A ground-state bootstrap for a spin-½ chain with XYY, YYX, YYZ, ZYY and X terms

Each site n ∈ ℤ has a spin ½, with Pauli matrices Xₙ, Yₙ, Zₙ, and

H = Σₙ [−XₙYₙ₊₁Yₙ₊₂ − YₙYₙ₊₁Xₙ₊₂ + YₙYₙ₊₁Zₙ₊₂ + ZₙYₙ₊₁Yₙ₊₂ − 0.5 Xₙ].

Without a trial state, bound ⟨Xₙ⟩ and the energy per site, e, in every translation-invariant ground state.

Bounds are rounded outwards (lower ones down, upper ones up). Widths and percentages come from the printed bounds.

A ground state is stationary and no local operator A can lower its energy, so ⟨[H, A]⟩ = 0 and ⟨A†[H, A]⟩ ≥ 0. Here

[H, Xₙ] = 2i(Xₙ₋₂Yₙ₋₁Zₙ + Yₙ₋₂Yₙ₋₁Yₙ − Zₙ₋₂Yₙ₋₁Zₙ + Xₙ₋₁ZₙYₙ₊₁ + Yₙ₋₁ZₙXₙ₊₁ − Yₙ₋₁ZₙZₙ₊₁ − Zₙ₋₁ZₙYₙ₊₁ + YₙYₙ₊₁Yₙ₊₂ + ZₙYₙ₊₁Xₙ₊₂ − ZₙYₙ₊₁Zₙ₊₂),
[H, Yₙ] = 2i(−0.5Zₙ − Yₙ₋₂Yₙ₋₁Xₙ − Yₙ₋₂Yₙ₋₁Zₙ − XₙYₙ₊₁Yₙ₊₂ − ZₙYₙ₊₁Yₙ₊₂),
[H, Zₙ] = 2i(0.5Yₙ − Xₙ₋₂Yₙ₋₁Xₙ + Yₙ₋₂Yₙ₋₁Yₙ + Zₙ₋₂Yₙ₋₁Xₙ − Xₙ₋₁XₙYₙ₊₁ − Yₙ₋₁XₙXₙ₊₁ + Yₙ₋₁XₙZₙ₊₁ + Zₙ₋₁XₙYₙ₊₁ − XₙYₙ₊₁Xₙ₊₂ + XₙYₙ₊₁Zₙ₊₂ + YₙYₙ₊₁Yₙ₊₂).

A semidefinite program over locally translation-invariant density matrices on four spins gives only ⟨Xₙ⟩ ≥ −1. Each line adds one equation, or the real part of one inequality, rescaled and with its strings translated to the origin. It was picked for its gain and brevity, from up to 12 violated ones tried at that step. Its value at the previous optimum and the program's new bound follow.
- A = Y₁Z₂: ⟨2X₁X₂ − 2X₁Z₂ − Y₁Y₂ + Z₁Z₂ + 2X₁X₃ − 2Y₁Y₃ − 2Z₁X₃ + 2Y₁X₂Y₃X₄ − 2Y₁X₂Y₃Z₄ + 2Y₁Y₂X₃Z₄ − 2Y₁Y₂Y₃Y₄ + 2Y₁Y₂Z₃Z₄⟩ = 0 (was 4.00), and now ⟨Xₙ⟩ ≥ −0.845.
- A = X₁Y₂: ⟨X₁Z₂ − 2Z₁Z₂ + 2Y₁Y₃ + 2Z₁X₃ − 2Z₁Z₃ − 2X₁X₂Y₃Y₄ + 2X₁Y₂Z₃Y₄ − 2X₁Z₂Y₃Y₄ + 2Y₁Y₂Y₃Y₄ − 2Z₁Y₂Z₃Y₄⟩ = 0 (was 2.78), and now ⟨Xₙ⟩ ≥ −0.790.
- A = Y₁Z₂ + iZ₁Z₂: ⟨2X₁ − X₁X₂ − 2Y₁Y₂ + 4X₁Y₂Y₃ + 6Y₁Y₂X₃ − 5Y₁Y₂Z₃ − 3Z₁Y₂Y₃ − 2X₁X₂Y₃Y₄ − 2X₁Y₂Y₃X₄ + 2X₁Y₂Y₃Z₄⟩ ≥ 1 (was −6.65), and now ⟨Xₙ⟩ ≥ −0.727.
- A = Z₁Y₂: ⟨2X₁X₂ − Y₁Y₂ − 2Z₁X₂ + Z₁Z₂ + 2X₁X₃ − 2X₁Z₃ − 2Y₁Y₃ + 2X₁Y₂X₃Y₄ − 2Y₁Y₂Y₃Y₄ + 2Z₁X₂Y₃Y₄ − 2Z₁Y₂X₃Y₄ + 2Z₁Z₂Y₃Y₄⟩ = 0 (was 1.64), and now ⟨Xₙ⟩ ≥ −0.708.

Starting afresh from ⟨Xₙ⟩ ≤ 1:
- A = Y₁Z₂: ⟨2X₁X₂ − 2X₁Z₂ − Y₁Y₂ + Z₁Z₂ + 2X₁X₃ − 2Y₁Y₃ − 2Z₁X₃ + 2Y₁X₂Y₃X₄ − 2Y₁X₂Y₃Z₄ + 2Y₁Y₂X₃Z₄ − 2Y₁Y₂Y₃Y₄ + 2Y₁Y₂Z₃Z₄⟩ = 0 (was 4.00), and now ⟨Xₙ⟩ ≤ 0.845.
- A = X₁Y₂: ⟨X₁Z₂ − 2Z₁Z₂ + 2Y₁Y₃ + 2Z₁X₃ − 2Z₁Z₃ − 2X₁X₂Y₃Y₄ + 2X₁Y₂Z₃Y₄ − 2X₁Z₂Y₃Y₄ + 2Y₁Y₂Y₃Y₄ − 2Z₁Y₂Z₃Y₄⟩ = 0 (was 2.78), and now ⟨Xₙ⟩ ≤ 0.790.
- A = Y₁: ⟨Z₁ + 2X₁Y₂Y₃ + 2Y₁Y₂X₃ + 2Y₁Y₂Z₃ + 2Z₁Y₂Y₃⟩ = 0 (was 1.41), and now ⟨Xₙ⟩ ≤ 0.742.
- A = Z₁Y₂: ⟨2X₁X₂ − Y₁Y₂ − 2Z₁X₂ + Z₁Z₂ + 2X₁X₃ − 2X₁Z₃ − 2Y₁Y₃ + 2X₁Y₂X₃Y₄ − 2Y₁Y₂Y₃Y₄ + 2Z₁X₂Y₃Y₄ − 2Z₁Y₂X₃Y₄ + 2Z₁Z₂Y₃Y₄⟩ = 0 (was 2.01), and now ⟨Xₙ⟩ ≤ 0.713.

Starting afresh from e ≤ 2.043:
- A = 3X₂ + iX₁Y₂: ⟨X₁ + 42X₁Y₂Y₃ − 12X₁Z₂X₃ − 12Y₁X₂Y₃ + 38Y₁Y₂X₃ − 58Y₁Y₂Z₃ − 12Z₁X₂X₃ + 12Z₁X₂Z₃ − 62Z₁Y₂Y₃ + 12Z₁Z₂X₃ + 12X₁Y₃Y₄⟩ ≥ 0 (was −117.67), and now e ≤ 0.846.
- A = Y₁Y₂ + 3iY₁Z₂: ⟨10X₁ − 3X₁X₂ − 12Y₁Y₂ + 20X₁Y₂Y₃ + 38Y₁Y₂X₃ − 29Y₁Y₂Z₃ − 11Z₁Y₂Y₃ − 6Y₁Y₂X₃X₄ + 6Y₁Y₂Z₃X₄⟩ ≥ 3 (was −31.50), and now e ≤ 0.435.
- A = X₂ − 3iX₁Y₂: ⟨9X₁ + 58X₁Y₂Y₃ + 12X₁Z₂X₃ + 12Y₁X₂Y₃ + 22Y₁Y₂X₃ − 42Y₁Y₂Z₃ + 12Z₁X₂X₃ − 12Z₁X₂Z₃ − 78Z₁Y₂Y₃ − 12Z₁Z₂X₃ − 12X₁Y₃Y₄⟩ ≥ 0 (was −51.61), and now e ≤ 0.218.

The state may be averaged over complex conjugation and over the Pauli strings that commute with H, which settles many equations. With the remaining ones that fit the window (for single strings A within it), and the inequalities of all A on k adjacent spins, the bounds are as follows. Widths are those of e, relative to the estimate |e| ≈ 1.60529 from the trial state below.

spins | k | equations | ⟨Xₙ⟩ | e | width / |e| | time
3 | 1 | 1 | −0.968 to 1 | −2.861 to −0.124 | 170% | 0.07 s
4 | 2 | 5 | −0.673 to 0.700 | −2.043 to −0.214 | 114% | 0.1 s
5 | 3 | 22 | −0.390 to 0.608 | −1.709 to −0.694 | 63% | 1 s
6 | 3 | 92 | −0.347 to 0.555 | −1.705 to −0.707 | 62% | 18 s

A matrix-product state of bond dimension 32 has ⟨Xₙ⟩ = 0.5114 and proves e ≤ −1.60529. On five spins:

conditions | ⟨Xₙ⟩
equations only | −0.610 to 0.610
equations, k = 1 | −0.523 to 0.610
equations, k = 2 | −0.497 to 0.610
equations, k = 3 | −0.390 to 0.608
e ≤ −1.60529 only | −0.052 to 0.642
equations, k = 3, e ≤ −1.60529 | 0.034 to 0.544

The interval from commutators, of width 0.998, is 1.4 times wider than the one from the trial energy, of width 0.694. On five spins positivity alone gives e ≥ −1.709, and commutators add nothing to these digits. Without a trial state, the best bounds are −0.347 ≤ ⟨Xₙ⟩ ≤ 0.555 and −1.705 ≤ e ≤ −0.707. They come from the first table's row for six spins. The programs' certificates are not printed.